Certified bond orders and spin densities of a seven-site cluster with eight bonds in the Hubbard model

The seven sites have one orbital each, and the eight bonds are 1–2–3–4–5–6, 1–7, 3–7 and 4–6. The Hamiltonian is H = −t Σ hᵢⱼ + U Σ nᵢ↑nᵢ↓, where hᵢⱼ = Σσ (c†ᵢσ cⱼσ + h.c.) hops along a bond. Here t = 1 and U = 3, so energies are in units of t.

Consider the lowest state of this finite lattice model with five electrons and total spin S = Sᶻ = 1/2, or the equal mixture if there are several. We bound its expectation values of 12 local operators X, such as h₅₆, Sᶻ₃, n₂↑n₂↓ and S₅·S₆. A bond's order is ⟨hᵢⱼ⟩/2.

Bounds are rounded outwards (lower ones down, upper ones up, after a tiny safety margin that can shift even round values). Ratios and percentages come from the printed numbers.

The one-electron levels are −2.379, −1.779, −0.187, 0, 1, 1.150 and 2.195, so five free electrons leave an open shell, with one in the orbital at −0.187. Site by site, the frontier orbital is (0.63, 0.06, −0.62, −0.23, 0.29, 0.29, 0.06) at −0.187. A Lanczos vector of spin 1/2 over 735 determinants shows that the lowest doublet has ⟨H⟩ ≤ −6.6209, against −6.0459 for the best determinant found, a correlation energy of 0.5750. So that doublet's ⟨X⟩ lies between the least and greatest values over all moments that obey its ceiling on ⟨H⟩, make ⟨A†B⟩ a positive semidefinite matrix, and have ⟨A†Z⟩ = 0 for Z = Σnᵢ − 5 and the total Sᶻ − 1/2 and S⁺. They are also invariant under the four permutations of the sites that preserve H. A and B run over 1, cᵢσ, nᵢ, nᵢ↑nᵢ↓, cᵢ↑cᵢ↓ and the spins Sᵢ and the families below, together with adjoints, spin-rotated images and i ↔ j.

level | added | moments | ⟨H⟩ ≥ | room under the ceiling | room/correlation energy | seconds for all X
1 | nᵢ↓cᵢ↑ on the 7 sites | 233 | −7.0688 | 0.4479 | 78% | 1.4
2 | Sᶻᵢcⱼ↑ + S⁻ᵢcⱼ↓ on the 8 bonds; Sᶻᵢcₖ↑ + S⁻ᵢcₖ↓ on the 6 pairs i, k two bonds apart | 739 | −6.6978 | 0.0769 | 13% | 12
3 | c†ⱼ↓cᵢ↑cᵢ↓ on the 8 bonds; c†ᵢσ cⱼσ′ and cᵢσ cⱼσ′ on the 8 bonds; nᵢcⱼ↑ on the 8 bonds | 1733 | −6.6503 | 0.0294 | 5.1% | 100
4 | stationarity conditions, ⟨[H, A†B]⟩ = 0, true of any eigenstate, for A and B of the form cᵢ↑ or nᵢ↓cᵢ↑ | 1733 | −6.6436 | 0.0227 | 3.9% | 99

Each end of each interval on ⟨X⟩ has its own verified certificate.

X | free electrons | level 1 | level 2 | level 3 | level 4 | symmetry-averaged trial state
h₁₂ | 1.061 | [0.46, 1.31] | [0.72, 1.14] | [0.809, 1.078] | [0.895, 0.998] | 0.962
h₂₃ | 0.895 | [0.32, 1.22] | [0.62, 1.04] | [0.701, 0.974] | [0.797, 0.892] | 0.841
h₃₄ | 0.912 | [0.02, 1.42] | [0.43, 1.05] | [0.561, 0.941] | [0.650, 0.791] | 0.754
h₄₅ | 1.145 | [0.55, 1.38] | [0.93, 1.27] | [1.007, 1.216] | [1.087, 1.172] | 1.118
h₅₆ | 1.389 | [0.62, 1.70] | [1.06, 1.48] | [1.155, 1.408] | [1.241, 1.316] | 1.307
h₅₆ − h₃₄ | 0.477 | [−0.40, 1.33] | [0.15, 0.89] | [0.307, 0.746] | [0.491, 0.621] | 0.553
Sᶻ₂ | 0.002 | [−0.14, 0.34] | [−0.07, 0.25] | [−0.038, 0.163] | [−0.030, 0.138] | −0.027
Sᶻ₃ | 0.190 | [−0.23, 0.40] | [−0.04, 0.32] | [0.059, 0.284] | [0.092, 0.247] | 0.238
n₂↑n₂↓ | 0.060 | [−0.001, 0.146] | [0.009, 0.086] | [0.0164, 0.0628] | [0.0274, 0.0534] | 0.0289
n₃↑n₃↓ | 0.190 | [−0.01, 0.26] | [0.018, 0.156] | [0.040, 0.131] | [0.061, 0.097] | 0.092
S₃·S₄ | −0.070 | [−0.62, 0.62] | [−0.21, 0.04] | [−0.147, −0.012] | [−0.114, −0.026] | −0.072
S₅·S₆ | −0.178 | [−0.60, 0.60] | [−0.37, −0.12] | [−0.311, −0.169] | [−0.262, −0.208] | −0.252

Level 2 proves that ⟨h₅₆⟩ > ⟨h₃₄⟩. Level 4 proves that the interaction lowers ⟨n₂↑n₂↓⟩ and that the interaction lowers ⟨S₅·S₆⟩. No level proves that the spin density on site 2 is negative, as in the trial state. Subtracting level 4's intervals of h₅₆ and h₃₄ would give [0.450, 0.666], 1.66 times as wide as bounding the difference itself. Stationarity narrows the intervals by 16% for Sᶻ₂ up to 70% for h₅₆ − h₃₄.

A worse trial state raises the ceiling. At level 3 the interval for h₃₄ then grows like this:

ceiling raised by | room | interval | width/√room
0 | 0.0294 | [0.561, 0.941] | 2.2
0.03 | 0.0594 | [0.476, 1.015] | 2.2
0.09 | 0.1194 | [0.354, 1.117] | 2.2
0.4 | 0.4294 | [−0.027, 1.409] | 2.2

From the first row to the third, the width goes as the room to the power 0.50, near the ½ expected if the least energy at fixed ⟨X⟩ is quadratic in ⟨X⟩.